Density-matrix bounds for HPNO as the P–H bond stretches, (7e, 7o)

The model geometry is planar Cs, with these bond lengths in Å: N–O 1.19; P–N 1.65; P–H 1.43. Angles: O–N–P 140°, H–P–N 92°. Dihedral: O–N–P–H 180°. From there P–H is set to r = 1.2, 1.43, 1.7, 2.1, 2.4, 2.9 and 3.6 Å, the pieces moving rigidly. At each point H is the Coulomb Hamiltonian of 7 electrons in the 7 natural orbitals of a ²A′ CASSCF/cc-pVDZ solution, with 12 inner orbitals (10 a′, 2 a″) kept full. This finite model is defined by its integrals in double precision, and its lower bounds say nothing about the continuum.

Orbitals at 1.43 Å (Cs labels; main atomic weights):
1 (a′): σ(P–N, P–H); P 3p 42%, N 2p 22%, H 1s 15%
2 (a′): σ(P–N, P–H); P 3p 37%, H 1s 33%
3 (a″): π(P–N); P 3p 56%, N 2p 38%
4 (a′): in-plane π*(N–O); O 2p 56%, N 2p 32%
5 (a″): π*(N–O, P–N); N 2p 44%, P 3p 43%
6 (a′): σ*(P–N); P 3p 49%, N 2p 16%, N 2s 15%
7 (a′): σ*(P–H); H 1s 45%, P 3p 45%

E(r) is H's lowest doublet eigenvalue, in millihartree (mEh) from −470.511 hartree. The correlation energy will mean its depth below Φ, the high-spin determinant of these orbitals with most weight in that state. How do the lower bounds hold up along this path, and what do they prove about its shape?

Energy bounds are rounded outwards (lower ones down, upper ones up). The gaps and percentages that follow come from the printed numbers.

⟨H⟩ is linear in the one- and two-electron density matrices (the moments), so its minimum under conditions that every state obeys is a lower bound, here certified in interval arithmetic. The minimizing moments are called the optimum. With annihilators a, occupations n = a†a and their total N, ⟨B†B⟩ ≥ 0 for any linear combination B of monomials aa (D), a†a† (Q) or a†a (G). For aaa (T1) or a†aa (T2), the three-electron terms cancel in ⟨B†B + BB†⟩ ≥ 0. With S_z = S = 1/2, the sum rules are ⟨X(N↑ − 4)⟩ = ⟨X(N↓ − 3)⟩ = ⟨XS₊⟩ = 0 for X = 1 or a†a.

Full CI gives the trial state Ψ (²A′), which is numerically exact, so the gaps below are the lower bounds' own slack.
r | natural occupations | weight of Φ | correlation energy | E ≤
1.2 Å | 1.99 1.98 1.89 1.00 0.11 0.03 0.01 | 0.92 | 77.1 | −49.033
1.43 Å | 1.98 1.97 1.89 1.00 0.11 0.03 0.02 | 0.92 | 81.8 | −81.853
1.7 Å | 1.98 1.95 1.89 1.00 0.11 0.05 0.03 | 0.90 | 90.3 | −67.358
2.1 Å | 1.98 1.88 1.85 1.00 0.15 0.12 0.03 | 0.85 | 113 | −28.148
2.4 Å | 1.98 1.87 1.76 1.00 0.24 0.13 0.03 | 0.76 | 157 | −8.699
2.9 Å | 1.97 1.88 1.84 1.00 0.16 0.12 0.03 | 0.85 | 134 | −8.426
3.6 Å | 1.97 1.88 1.84 1.00 0.16 0.12 0.03 | 0.86 | 134 | −10.532

Lower bounds, with each gap as a share of the correlation energy:
r | DQ | DQG | DQG+T1 | DQG+T1+T2
1.2 Å | −329 (363%) | −55.48 (8.4%) | −50.602 (2.0%) | −49.200 (0.22%)
1.43 Å | −448 (448%) | −88.47 (8.1%) | −83.541 (2.1%) | −82.050 (0.24%)
1.7 Å | −529 (511%) | −74.58 (8.0%) | −69.39 (2.3%) | −67.618 (0.29%)
2.1 Å | −582 (490%) | −37.21 (8.0%) | −31.15 (2.7%) | −28.637 (0.43%)
2.4 Å | −633 (398%) | −20.08 (7.2%) | −13.52 (3.1%) | −9.802 (0.70%)
2.9 Å | −677 (499%) | −18.88 (7.8%) | −13.44 (3.7%) | −9.931 (1.1%)
3.6 Å | −682 (501%) | −20.57 (7.5%) | −15.40 (3.6%) | −12.019 (1.1%)
mean seconds | 0.3 | 0.5 | 0.9 | 6.9

Next is the DQG optimum, uncertified. An eigenvalue is the least value of a condition's mean square over B with coefficients of norm 1 (– if above −10⁻⁵).
r | DQG gap | largest difference from Ψ's occupations | T1 eigenvalue | T2 eigenvalue | gap closed by T1
1.2 Å | 6.447 | 0.012 | −0.0058 | −0.0089 | 76%
1.43 Å | 6.617 | 0.013 | −0.0065 | −0.0095 | 74%
1.7 Å | 7.222 | 0.015 | −0.0086 | −0.012 | 72%
2.1 Å | 9.062 | 0.020 | −0.016 | −0.022 | 67%
2.4 Å | 11.381 | 0.024 | −0.020 | −0.023 | 58%
2.9 Å | 10.454 | 0.021 | −0.014 | −0.019 | 52%
3.6 Å | 10.038 | 0.020 | −0.013 | −0.019 | 52%

At 1.43 Å, Ψ has the leading weights |2221000⟩ 0.917, |2201200⟩ 0.045, |1211110⟩ 0.0056 (digits are occupations of that point's natural orbitals, in order). The DQG optimum violates T1, for example on orbitals 2 [σ(P–N, P–H)], 6 [σ*(P–N)] and 7 [σ*(P–H)]. For B = a₇↓a₆↓a₂↓ (braces are anticommutators), {B†, B} = n₂↓n₆↓n₇↓ + (1−n₂↓)(1−n₆↓)(1−n₇↓) = 1 − n₂↓ − n₆↓ − n₇↓ + n₂↓n₆↓ + n₂↓n₇↓ + n₆↓n₇↓ has the mean 0.0010 in Ψ, but −0.0017 in that optimum. Alone, this inequality gives E ≥ −88.44, closing 0.5% of the gap.

That optimum also violates T2, for example on orbitals 1, 2 [σ(P–N, P–H)] and 6 [σ*(P–N)]. Take B₁ = a†₁↑a₆↓a₂↓ and B₂ = a†₂↑a₆↓a₂↓.
rounded mean of | Ψ | DQG
{B₁†, B₁} = (1−n₁↑)n₂↓n₆↓ + n₁↑(1−n₂↓)(1−n₆↓) = n₁↑ − n₁↑n₂↓ − n₁↑n₆↓ + n₂↓n₆↓ | 0.0080 | 0.0069
{B₂†, B₂} = (1−n₂↑)n₂↓n₆↓ + n₂↑(1−n₂↓)(1−n₆↓) | 0.0045 | −0.0002
{B₁†, B₂} = −[n₂↓n₆↓ − (1−n₂↓)(1−n₆↓)]a†₂↑a₁↑ = (1 − n₂↓ − n₆↓)a†₂↑a₁↑ | −0.0044 | −0.0036
The last column's −0.0002 for B₂ is already impossible, and the cross term makes it worse. For B = B₁ + 2B₂, ⟨B†B + BB†⟩ = 0.0069 − 4×0.0002 − 4×0.0036 = −0.0083, against 0.0084 in Ψ. Alone, this 2×2 block gives E ≥ −88.45, closing 0.3% of the gap.

At 2.4 Å, where the DQG gap is largest in mEh, Ψ has the leading weights |2221000⟩ 0.755, |2211100⟩ 0.104, |2201200⟩ 0.043. The DQG optimum violates T2, for example on orbitals 3 [σ(P–H)], 5 [σ*(P–H)] and 6 [π*(N–O, P–N)]. Take B₁ = a†₆↓a₃↓a₃↑, B₂ = a†₆↓a₅↓a₅↑ and B₃ = a†₆↓a₅↑a₃↓.
rounded mean of | Ψ | DQG
{B₁†, B₁} = n₃↑n₃↓(1−n₆↓) + (1−n₃↑)(1−n₃↓)n₆↓ = n₆↓ + n₃↑n₃↓ − n₃↑n₆↓ − n₃↓n₆↓ | 0.7762 | 0.7776
{B₂†, B₂} = n₅↑n₅↓(1−n₆↓) + (1−n₅↑)(1−n₅↓)n₆↓ | 0.0875 | 0.0798
{B₃†, B₃} = n₃↓n₅↑(1−n₆↓) + (1−n₃↓)(1−n₅↑)n₆↓ | 0.0253 | 0.0153
{B₁†, B₂} = [(1−n₆↓) + n₆↓]a†₃↑a†₃↓a₅↓a₅↑ = a†₃↑a†₃↓a₅↓a₅↑ | −0.1977 | −0.1962
{B₁†, B₃} = −[n₃↓(1−n₆↓) − (1−n₃↓)n₆↓]a†₃↑a₅↑ = −(n₃↓ − n₆↓)a†₃↑a₅↑ | −0.1134 | −0.1103
{B₂†, B₃} = −[n₅↑(1−n₆↓) − (1−n₅↑)n₆↓]a†₅↓a₃↓ = −(n₅↑ − n₆↓)a†₅↓a₃↓ | 0.0204 | 0.0152
For B = B₁ + B₂ + 4B₃, the last column gives ⟨B†B + BB†⟩ = 0.7776 + 0.0798 + 16×0.0153 − 2×0.1962 − 8×0.1103 + 8×0.0152 = −0.0510, against 0.1291 in Ψ. Alone, this 3×3 block gains next to nothing.

That optimum also violates T1, for example on orbitals 2 [π(P–N)], 4 [mixed], 5 [σ*(P–H)] and 6 [π*(N–O, P–N)]. Take B₁ = a₅↑a₄↓a₂↓ and B₂ = a₆↓a₄↓a₄↑.
rounded mean of | Ψ | DQG
{B₁†, B₁} = n₂↓n₄↓n₅↑ + (1−n₂↓)(1−n₄↓)(1−n₅↑) = 1 − n₂↓ − n₄↓ − n₅↑ + n₂↓n₄↓ + n₂↓n₅↑ + n₄↓n₅↑ | 0.1157 | 0.1058
{B₂†, B₂} = n₄↑n₄↓n₆↓ + (1−n₄↑)(1−n₄↓)(1−n₆↓) | 0.0067 | 0.0010
{B₁†, B₂} = [n₄↓ + (1−n₄↓)]a†₂↓a†₅↑a₆↓a₄↑ = a†₂↓a†₅↑a₆↓a₄↑ | 0.0121 | 0.0213
In the last column the cross term's size exceeds the Cauchy–Schwarz limit √(0.1058×0.0010) = 0.0103. For B = B₁ − 4B₂, ⟨B†B + BB†⟩ = 0.1058 + 16×0.0010 − 8×0.0213 = −0.0486, against 0.1261 in Ψ. Alone, this 2×2 block gains next to nothing.

At 3.6 Å, Ψ has the leading weights |2221000⟩ 0.858, |2201200⟩ 0.048, |2111110⟩ 0.034. The DQG optimum violates T1, for example on orbitals 3 [mixed], 5 [in-plane π*(N–O, P–N)] and 6 [π*(N–O, P–N)]. Take B₁ = a₆↑a₅↓a₃↓ and B₂ = a₆↓a₅↓a₃↑.
rounded mean of | Ψ | DQG
{B₁†, B₁} = n₃↓n₅↓n₆↑ + (1−n₃↓)(1−n₅↓)(1−n₆↑) = 1 − n₃↓ − n₅↓ − n₆↑ + n₃↓n₅↓ + n₃↓n₆↑ + n₅↓n₆↑ | 0.009 | 0.010
{B₂†, B₂} = n₃↑n₅↓n₆↓ + (1−n₃↑)(1−n₅↓)(1−n₆↓) | 0.008 | 0.000
{B₁†, B₂} = [n₅↓ + (1−n₅↓)]a†₃↓a†₆↑a₆↓a₃↑ = a†₃↓a†₆↑a₆↓a₃↑ | 0.006 | 0.009
In the last column B₂ has a mean square of about zero, which by Cauchy–Schwarz leaves no room for such a cross term. For B = B₁ − B₂, ⟨B†B + BB†⟩ = 0.010 + 0.000 − 2×0.009 = −0.008, against 0.005 in Ψ. Alone, this 2×2 block, the better of two tried, gives E ≥ −20.48, closing 0.9% of the gap.

One point's lower bound and another's upper bound enclose E(3.6 Å) − E(1.43 Å), which the trial energies put at 71.321.
conditions | at least | at most | width over that
DQG | −20.57 − (−81.853) = 61.283 | −10.532 − (−88.47) = 77.938 | 23%
DQG+T1 | −15.40 − (−81.853) = 66.453 | −10.532 − (−83.541) = 73.009 | 9.2%
DQG+T1+T2 | −12.019 − (−81.853) = 69.834 | −10.532 − (−82.050) = 71.518 | 2.4%
DQG proves that 1.43 Å is the lowest of these points in this orbital space, whereas DQ cannot rule out 1.2 Å, 1.7 Å, 2.1 Å, 2.4 Å, 2.9 Å or 3.6 Å.